47 particles with the Coulomb repulsion 1/r in a periodic 2D cell

47 identical classical particles lie in a periodic cell of area 47, which is a √3 : 2 rectangle. They and their images interact by v(r) = 1/r, in a uniform neutralizing background. Enclose e₀, the least value of the energy per particle e.

Bounds, including those on the frustration, are rounded outwards (lower ones down, upper ones up) after allowing for numerical error, which can move even a round value. Gaps come from the printed bounds.

The edges are 6.38, 7.367, and the wave exp(2πik·x) with indices (n₁ n₂) has k² = q/162.813, where q = 4n₁² + 3n₂². Take Ewald's split v = s + w with s = erfc(√π r)/r, and let a hat denote the Fourier transform. Then e = b + ½ Σ s(r) + ½ Σ m ŵ(k). The first sum is over a particle's partners and images, averaged over particles, and the second over k ≠ 0, with m = |Σ exp(2πik·x)|²/2209. The constant is b = [−ŝ(0) − w(0)]/2 = −2. Both sums are nonnegative, so e₀ ≥ −2.0001.

A Bravais lattice fits if its reciprocal basis has integer indices with determinant ±47. The best found are:
basis | q | first three r (partners) | ½ Σ s | ½ Σ m ŵ | e, at most
(2 −7) (7 −1) | 163, 199 | 1.001 (2), 1.106 (2), 1.13 (2) | 0.02127 | 0.02127 | −1.95746
(1 7) (7 2) | 151, 208 | 0.963 (2), 1.13 (2), 1.16 (2) | 0.02362 | 0.02362 | −1.95276
(6 1) (1 8) | 147, 196 | 0.95 (2), 1.097 (2), 1.232 (2) | 0.02522 | 0.02522 | −1.9495
(5 −4) (3 7) | 148, 183 | 0.953 (2), 1.06 (2), 1.318 (2) | 0.02591 | 0.02591 | −1.9481
None of 304 numerical descents beats the first.

Following Delsarte and Yudin, move a function g(x) = Σ g_k cos(2πk·x)/47 from the first sum to the second. Both stay nonnegative if g lies below s summed over images and g_k ≥ −ŵ(k), and the bound rises by [g₀ − g(0)]/2. Linear programs find g, and Taylor bounds on boxes prove the inequality. Gaps are relative to the 0.0425 between b and the upper bound. Unused waves have g_k = 0, so their ½ Σ m ŵ is dropped, which is listed for the best trial on the same scale. The relaxed (dual) optimum can give an unused wave an impossible m ≤ −0.002, and the first with k² < 5.5 is named.
q up to | waves | lower bound | gap | dropped | violated | seconds
52 | 50 | −1.9961 | 91% | 50% | m(3 3) = −0.47 | 0.1
108 | 94 | −1.9856 | 66% | 50% | m(3 5) = −0.27 | 0.3
175 | 162 | −1.9808 | 55% | 21% | m(7 3) = −0.043 | 0.5
364 | 332 | −1.96066 | 7.5% | under 0.1% | m(1 11) = −0.12 | 0.4
547 | 496 | −1.96026 | 6.6% | under 0.1% | m(8 10) = −0.063 | 1.6
819 | 744 | −1.96025 | 6.6% | under 0.1% | m(4 16) = −0.076 | 2.0
So −1.96025 ≤ e₀ ≤ −1.95746.

Some waves of the best certificate, with m averaged over those related by symmetry (uncertified; 0 means zero within the solvers' tolerance):
indices | number | q | k | ŵ | ŵ + g_k | m, relaxed | m, trial
(0 1) | 2 | 3 | 0.136 | 5.40 | 5.42 | 0 | 0
(1 0) | 2 | 4 | 0.157 | 4.43 | 4.45 | 0 | 0
(1 1) | 4 | 7 | 0.207 | 2.91 | 2.92 | 0 | 0
(5 4) | 4 | 148 | 0.953 | 0.0177 | 0.0022 | 0 | 0
(1 7) | 4 | 151 | 0.963 | 0.0164 | 0.0016 | 0 | 0
(6 2) | 4 | 156 | 0.979 | 0.0144 | 0.0010 | 0 | 0
(2 7) | 4 | 163 | 1.001 | 0.0121 | 0.00028 | 0 | 0.50
(6 3) | 4 | 171 | 1.025 | 0.00996 | 0 | 0.10 | 0
(4 6) | 4 | 172 | 1.028 | 0.00971 | 0 | 0.050 | 0
(5 5) | 4 | 175 | 1.037 | 0.00902 | 0 | 0.10 | 0
(3 7) | 4 | 183 | 1.060 | 0.00743 | 0 | 0.12 | 0
(0 8) | 2 | 192 | 1.086 | 0.00597 | 0 | 0.68 | 0
(6 4) | 4 | 192 | 1.086 | 0.00597 | 0 | 0.63 | 0
(1 8) | 4 | 196 | 1.097 | 0.00543 | 0 | 0.071 | 0
(7 0) | 2 | 196 | 1.097 | 0.00543 | 0 | 0.051 | 0
(7 1) | 4 | 199 | 1.106 | 0.00505 | 0 | 0.066 | 0.50
(2 8) | 4 | 208 | 1.130 | 0.00408 | 0.00014 | 0 | 0
(5 6) | 4 | 208 | 1.130 | 0.00408 | 0.00023 | 0 | 0.50
(7 2) | 4 | 208 | 1.130 | 0.00408 | 0.00016 | 0 | 0
(4 7) | 4 | 211 | 1.138 | 0.00380 | 7.1×10⁻⁵ | 0 | 0
Over all waves, and from unrounded values, the trial's ½ Σ (ŵ + g_k) m is 21% of the gap, with 10% from (2 7), and its pairs' s − g is the rest.

The infinite triangular crystal has e = −1.960516. This cell provably frustrates it, by between 0.00026 and 0.0031 per particle.